The order of the low levels of C₃¹⁶⁺ (isosceles triangle with apex angle 120°, R = 0.3 bohr)

Two electrons move in the continuum around fixed nuclei: C(1) and C(3) are each a distance R from C(2), at an angle of 120°, where R = 0.3. In atomic units Ĥ = h₁ + h₂ + 1/r₁₂, with h = −∇²/2 − 6/r_C(1) − 6/r_C(2) − 6/r_C(3). Energies omit the nuclear repulsion, 2·36/0.3 + 36/0.5196 ≈ 309.28. The point group is C2v, with C(1) at (0, 0.26, −0.05), C(2) at (0, 0, 0.10) and C(3) at (0, −0.26, −0.05). Levels are numbered 1¹A₁, 2¹A₁, … in each sector. How much of their order can be proved?

Bounds are rounded outwards (lower ones down, upper ones up). Gaps come from the printed numbers.

The states of h below −7.5 are counted by the eigenvalues above 1 of its Birman–Schwinger kernel. Expanding that in 1950 Sturmians, with a bound on the rest, shows that eigenvalue number 31 is at most 0.97, so there are only 30: 13×a₁ + 7×b₂ + 7×b₁ + 3×a₂. Gaussian orbitals |i⟩ approximate those, and 6×a₁ + 3×b₂ + a₂ + 3×b₁ more allow for correlation. Bounds on their residuals prove h ≥ Σ eᵢ|i⟩⟨i| − 7.5(1 − P), where P projects on all 43. These are the main ones used below, with their radius about the centre of charge, their mean inverse distance from each kind of centre (which shows where they sit) and their e:

orbital | √⟨r²⟩ | ⟨1/r_C(1)⟩ | ⟨1/r_C(2)⟩ | e
1a₁ | 0.247 | 3.94 | 6.09 | −59.705
1b₂ | 0.346 | 4.67 | 3.24 | −43.492
2a₁ | 0.382 | 3.20 | 4.25 | −33.183
1b₁ | 0.438 | 2.42 | 2.86 | −28.399
3a₁ | 0.54 | 2.37 | 2.85 | −24.734
4a₁ | 0.59 | 2.34 | 2.00 | −20.968
2b₂ | 0.62 | 2.04 | 2.04 | −18.645
1a₂ | 0.64 | 1.95 | 1.87 | −17.943
3b₂ | 0.79 | 1.81 | 1.61 | −17.500

Without repulsion a configuration has its bare energy, the sum of its e. A state with an electron outside P is only known to lie above −59.705 − 7.5 = −67.205, a ceiling on every bound from these orbitals. Bazley's projection restores part of the repulsion: by Cauchy–Schwarz, 1/r₁₂ is at least the operator that is (Q r₁₂ Q)⁻¹ on a set Q of configurations and 0 elsewhere, so that replacement lowers every level. Here Q holds all 1849 products, and the true Ĥ in the same space gives upper bounds (22 s). Each gap is relative to the level's distance below the one-electron ion at −59.691.

level | leading configuration (uncertified) | its bare energy | lower | upper | gap
1¹A₁ | (1a₁)² over 99% | −59.705 − 59.705 = −119.410 | −115.589 | −115.317 | 0.49%
1³B₂ | 1a₁ 1b₂ over 99% | −59.705 − 43.492 = −103.197 | −100.784 | −100.718 | 0.16%
1¹B₂ | 1a₁ 1b₂ over 99% | −59.705 − 43.492 = −103.197 | −99.465 | −99.162 | 0.77%
1³A₁ | 1a₁ 2a₁ over 99% | −59.705 − 33.183 = −92.888 | −90.416 | −90.346 | 0.23%
2¹A₁ | 1a₁ 2a₁ 98% | −59.705 − 33.183 = −92.888 | −89.593 | −89.320 | 0.92%
1³B₁ | 1a₁ 1b₁ over 99% | −59.705 − 28.399 = −88.104 | −85.811 | −85.755 | 0.21%
1¹B₁ | 1a₁ 1b₁ over 99% | −59.705 − 28.399 = −88.104 | −85.368 | −85.209 | 0.62%
3¹A₁ | (1b₂)² 94% | −43.492 − 43.492 = −86.984 | −83.977 | −83.732 | 1.0%
2³A₁ | 1a₁ 3a₁ over 99% | −59.705 − 24.734 = −84.439 | −82.371 | −82.324 | 0.21%
4¹A₁ | 1a₁ 3a₁ 95% | −59.705 − 24.734 = −84.439 | −81.912 | −81.735 | 0.80%
3³A₁ | 1a₁ 4a₁ over 99% | −59.705 − 20.968 = −80.673 | −78.786 | −78.733 | 0.28%
5¹A₁ | 1a₁ 4a₁ 97% | −59.705 − 20.968 = −80.673 | −78.616 | −78.497 | 0.63%
2³B₂ | 1a₁ 2b₂ 98% | −59.705 − 18.645 = −78.350 | −76.537 | −76.472 | 0.39%
2¹B₂ | 1a₁ 2b₂ 96% | −59.705 − 18.645 = −78.350 | −76.509 | −76.426 | 0.50%
1³A₂ | 1a₁ 1a₂ over 99% | −59.705 − 17.943 = −77.648 | −75.897 | −75.836 | 0.38%
1¹A₂ | 1a₁ 1a₂ 99% | −59.705 − 17.943 = −77.648 | −75.854 | −75.771 | 0.52%
3³B₂ | 1a₁ 3b₂ 98% | −59.705 − 17.500 = −77.205 | −75.725 | −75.681 | 0.28%
3¹B₂ | 1a₁ 3b₂ 98% | −59.705 − 17.500 = −77.205 | −75.614 | −75.520 | 0.59%
4³B₂ | 1b₂ 2a₁ over 99% | −43.492 − 33.183 = −76.675 | −74.452 | −74.380 | 0.49%

The same calculation puts every other level at −74.226 or above, so exactly 10·1 + 9·3 = 37 states lie lower, counting each level's spin and spatial degeneracy. The proved order is 1¹A₁ < 1³B₂ < 1¹B₂ < 1³A₁ < 2¹A₁ < 1³B₁ < 1¹B₁ < 3¹A₁ < 2³A₁ < 4¹A₁ < 3³A₁ < 5¹A₁ < {2³B₂, 2¹B₂} < {1³A₂, 1¹A₂} < 3³B₂ < 3¹B₂ < 4³B₂, with overlapping enclosures in braces.

Separate Temple–Lehmann bounds with correlated Gaussians, listed only where they beat Bazley's and at least halve the gap, narrow 1¹A₁ to [−115.3272042, −115.3271485], 1³B₂ to [−100.7210446, −100.7209607] and 1¹B₂ to [−99.172835, −99.172707].

Where one configuration makes up at least half of both a triplet and a singlet of the same symmetry, the best of these enclosures test Hund's rule. The means are those of the pure configuration in each spin:

configuration | levels | ⟨r₁₂⟩ | ⟨1/r₁₂⟩ | singlet − triplet | lower level
1a₁ 1b₂ | 1³B₂, 1¹B₂ | 0.464, 0.321 | 2.46, 4.10 | [1.5481257, 1.5483376] | triplet
1a₁ 2a₁ | 1³A₁, 2¹A₁ | 0.456, 0.380 | 2.54, 3.71 | [0.753, 1.096] | triplet
1a₁ 1b₁ | 1³B₁, 1¹B₁ | 0.494, 0.436 | 2.36, 2.96 | [0.387, 0.602] | triplet
1a₁ 3a₁ | 2³A₁, 4¹A₁ | 0.552, 0.527 | 2.14, 2.71 | [0.412, 0.636] | triplet
1a₁ 4a₁ | 3³A₁, 5¹A₁ | 0.607, 0.601 | 1.94, 2.14 | [0.117, 0.289] | triplet
1a₁ 2b₂ | 2³B₂, 2¹B₂ | 0.621, 0.615 | 1.91, 2.05 | [−0.037, 0.111] | undecided
1a₁ 1a₂ | 1³A₂, 1¹A₂ | 0.642, 0.638 | 1.83, 1.94 | [−0.018, 0.126] | undecided
1a₁ 3b₂ | 3³B₂, 3¹B₂ | 0.782, 0.777 | 1.52, 1.71 | [0.067, 0.205] | triplet